Freezing one spin at a time: a lower bound for a 12-site piece of the triangular lattice in the attractive Hubbard model

The sites, with one orbital each, lie on a triangular grid:

   1           2
 3   4   5   6
   7       8   9
10  11      12

The 17 nearest-neighbour bonds are 3–4–5–6, 8–9, 10–11, 1–3, 1–4, 2–6, 3–7, 4–7, 5–8, 6–8, 6–9, 7–10, 7–11, 8–12 and 9–12. The Hamiltonian is H = −t Σ hᵢⱼ + U Σ nᵢ↑nᵢ↓, where hᵢⱼ = Σσ (c†ᵢσ cⱼσ + h.c.) hops along a bond. Here t = 1 and U = −2, so energies are in units of t.

We bound E₀, the lowest energy of this finite lattice model with 10 electrons, from below using only 12×12 matrices.

Bounds are rounded outwards (lower ones down, upper ones up), unless marked “about”. Gaps and percentages come from the printed numbers.

The one-electron levels are −3.158, −2.793, −1.560, −0.857, −0.323, 0.513, 0.681, 1 (twice), 1.580, 1.796 and 2.122, so 10 free electrons close a shell below a gap of 0.836. Minimizing the one-body part and the interaction separately gives about −27.38. From above, the best determinant found gives −21.937 and a Lanczos vector of spin 0 over 627,264 determinants gives E₀ ≤ −22.518, a correlation energy of 0.581.

Every multiplet has a state with five electrons of each spin. Write H = H↑ + H↓, where H↑ has the up spins' one-body terms and half of the interaction. The down electrons don't move in H↑ (a Falicov–Kimball model), so its minimum is found by freezing them on five sites, lowering those by 1, and filling the lowest five levels. H↓ has the same minimum. There are 792 patterns, in 582 symmetry classes, and all were bounded in interval arithmetic in 0.03 s. These are the lowest eight and the highest two. A bond is cut if just one of its ends holds a frozen electron.

frozen on | equivalent patterns | bonds cut | moving electrons there | energy ≥
{2, 3, 5, 10, 12} | 2 | 11 | 3.10 | −11.4533
{2, 3, 5, 9, 10} | 2 | 12 | 3.14 | −11.4496
{2, 4, 5, 10, 12} | 2 | 10 | 3.07 | −11.4367
{2, 4, 5, 9, 10} | 2 | 11 | 3.09 | −11.4267
{1, 2, 5, 7, 12} | 1 | 12 | 3.09 | −11.4237
{2, 5, 6, 10, 12} | 2 | 8 | 2.96 | −11.4214
{2, 3, 5, 7, 12} | 1 | 11 | 3.03 | −11.4199
{1, 2, 5, 7, 9} | 1 | 13 | 3.13 | −11.4195
{1, 3, 8, 10, 11} | 1 | 9 | 2.13 | −10.6269
{1, 3, 7, 10, 11} | 1 | 3 | 2.53 | −10.5860

With {2, 3, 5, 10, 12} frozen, the filled levels are −3.506, −3.123, −2.039, −1.603 and −1.182, and the next is 0.050. Before rounding, the filled levels add up to the table's first energy, so E₀ ≥ 2×(−11.4533) = −22.9066. That closes 92% of the distance from −27.38 to the upper bound and leaves 67% of the correlation energy.

Nothing yet makes the frozen and the moving electrons share one density, as the two spins do at Sᶻ = 0 in any multiplet. Adding Σ wᵢ(nᵢ↑ − nᵢ↓) to H↑ and subtracting it from H↓ leaves H unchanged, and keeps the halves mirror images. A moving electron now pays wᵢ and a frozen one −wᵢ. The table gives mean densities per spin and site for the pattern above, each rounded on its own, and tuned values of w, with w₁ = 0.

equivalent sites | frozen | moving | trial state | w
1 | 0 | 0.21 | 0.30 | 0
2 | 1 | 0.79 | 0.74 | −0.31
3 | 1 | 0.51 | 0.37 | −0.05
4 | 0 | 0.29 | 0.36 | −0.02
5 | 1 | 0.69 | 0.68 | −0.29
6 | 0 | 0.32 | 0.38 | −0.04
7 | 0 | 0.28 | 0.35 | 0.03
8 | 0 | 0.28 | 0.32 | 0.01
9 | 0 | 0.26 | 0.37 | −0.07
10, 11 | 1/2 | 0.40 | 0.36 | 0.04
12 | 1 | 0.57 | 0.42 | −0.14

lowest patterns now | bonds cut | filled levels' sum ≥ | Σw over the pattern | energy ≥
{2, 5, 7, 9, 10} | 11 | −11.9183 | −0.6 | −11.3183
{1, 2, 5, 7, 9} | 13 | −11.9579 | −0.64 | −11.3179
{2, 4, 7, 10, 12} | 9 | −11.7162 | −0.4 | −11.3162
{2, 3, 5, 9, 10} | 12 | −11.9949 | −0.68 | −11.3149
{2, 4, 6, 10, 12} | 11 | −11.7846 | −0.47 | −11.3146
{1, 4, 6, 10, 12} | 12 | −11.4736 | −0.16 | −11.3136

So E₀ ≥ 2×(−11.3183) = −22.6366, and the gap shrinks by 69%, to 20% of the correlation energy. For other U and electron numbers N the same steps give:

U | N | a lowest pattern at w = 0 | bonds cut | E₀ ≥ | with tuned w | E₀ ≤ (determinant)
−4 | 10 | {2, 3, 5, 9, 10} | 12 | −29.787 | −29.426 | −27.215
0.5 | 10 | {1, 7, 8, 9, 10} | 11 | −16.538 | −16.351 | −16.287
2 | 10 | {1, 7, 8, 9, 10} | 11 | −14.396 | −13.907 | −13.042
4 | 10 | {1, 7, 8, 10, 12} | 10 | −12.332 | −11.959 | −9.783
8 | 10 | {3, 8, 10, 11, 12} | 9 | −10.235 | −9.857 | −6.828
16 | 10 | {3, 8, 10, 11, 12} | 9 | −8.726 | −8.225 | −5.010
−2 | 4 | {7, 8} | 8 | −13.247 | −12.985 | −12.761
−2 | 6 | {4, 8, 10} | 10 | −17.425 | −17.193 | −16.778
−2 | 8 | {4, 6, 10, 12} | 12 | −20.520 | −20.315 | −19.542
−2 | 12 | {1, 2, 5, 7, 10, 12} | 12 | −24.224 | −23.874 | −22.991
−2 | 14 | {1, 2, 5, 7, 9, 10, 12} | 13 | −25.284 | −24.792 | −24.038
−2 | 16 | {1, 2, 5, 7, 9, 10, 11, 12} | 11 | −25.937 | −25.450 | −24.844